Barta's bound for the Heisenberg model on a 12-site fragment of the honeycomb lattice

For 12 spins 1/2, H = Σ Sᵢ·Sⱼ over 12 bonds: 1–4, 2–3, 2–5, 3–6, 4–5, 5–7, 6–8, 7–8, 7–10, 8–11, 9–10, 10–12. Bound the lowest energy E with total Sᶻ = 1, and the step from E to the lowest energy with Sᶻ = 2.

Bounds are rounded outwards (lower ones down, upper ones up) unless marked “about”. Errors and the step's range come from the printed bounds.

Rotating the sublattice {1,3,5,8,10} by π about z (Marshall) makes every exchange element −1/2, so E ≥ min Hψ/ψ for any ψ > 0 on the 792 configurations with 5 spins down. By Lieb–Mattis the ground state has spin (7 − 5)/2 = 1, so E is its energy. If a counts antiparallel bonds, ψ = 1 has Hψ/ψ = 3 − a. As a is at most 12 and averages 12×2×5×7/(12×11) = 70/11, −9 ≤ E ≤ −3.363.

Take ψ = tᵃ with t = 1.33. Exchanging an antiparallel bond's spins adds −½t^(the change in a) to the diagonal energy. The worst configuration at each a:
a | configurations | down spins of the worst | Hψ/ψ
12 | 1 | {1,3,5,8,10} | −3 − ½(t⁻¹ + 5t⁻² + 3t⁻³ + 3t⁻⁴) ≥ −5.907
11 | 1 | {3,4,5,8,10} | −2.5 − ½(t + t⁻¹ + 6t⁻² + t⁻³ + 2t⁻⁴) ≥ −5.770
10 | 17 | {2,4,6,8,10} | −2 − ½(3 + 3t⁻¹ + 4t⁻²) ≥ −5.759
9 | 56 | {3,4,7,8,10} | −1.5 − ½(t² + 4 + 3t⁻¹ + t⁻²) ≥ −5.795
8 | 116 | {1,3,7,8,10} | −1 − ½(t⁴ + t + 4 + t⁻¹ + t⁻²) ≥ −5.889
7 | 186 | {3,4,5,7,10} | −0.5 − ½(t⁴ + 2t + 3 + t⁻²) ≥ −5.178
6 | 172 | {1,6,7,8,10} | −½(t⁴ + 2t² + t + 2) ≥ −4.999
5 | 136 | {4…8} | 0.5 − ½(t⁴ + t³ + 2t² + t) ≥ −4.675
4 | 83 | {2,5,7,8,11} | 1 − ½(t⁴ + 2t³ + t²) ≥ −3.802
3 | 21 | {1,4,6,8,11} | 1.5 − ½(t⁴ + t³ + t²) ≥ −2.126
2 | 3 | {2,3,6,8,11} | 2 − ½(t⁴ + t³) ≥ −0.741
So E ≥ −5.907. Raising t worsens the row a = 8, and lowering it a = 12. Numerically, those values of a hold 16% and 18% of the true state's weight.

For comparison, H is the sum of the stars of 1, 2 and 3 bonds around {1,3,5,8,10}, with the minima −(1 + 2)/4, −(2 + 2)/4 and −(3 + 2)/4, so E ≥ −0.75 − 1 − 3×1.25 = −5.5.

The eigenvector certifies −5.05111 ≤ E ≤ −5.05110. Barta's and Rayleigh's bounds, each optimized, with parameters counted after symmetry and errors relative to that upper end:
  tᵃ (1 parameter): −5.897 (17%) and −4.679 (7.4%)
  a factor per bond and site (21 parameters, 0.1 s): −5.302 (5.0%) and −4.925 (2.5%)
  + pairs at distance 2 (36 parameters, 0.2 s): −5.249 (3.9%) and −5.022 (0.58%)
  + all pairs (55 parameters, 0.3 s): −5.170 (2.4%) and −5.038 (0.26%)
Rayleigh's best t is about 1.655, and at its unrounded value Barta's bound is about −9.1.

With 4 spins down, such functions give [−4.568, −4.441]. So by them alone the step lies between −4.568 + 5.038 = 0.47 and −4.441 + 5.17 = 0.729. That sector's eigenvector certifies [−4.45483, −4.45482], and the two eigenvectors narrow the difference to [0.59627, 0.59629].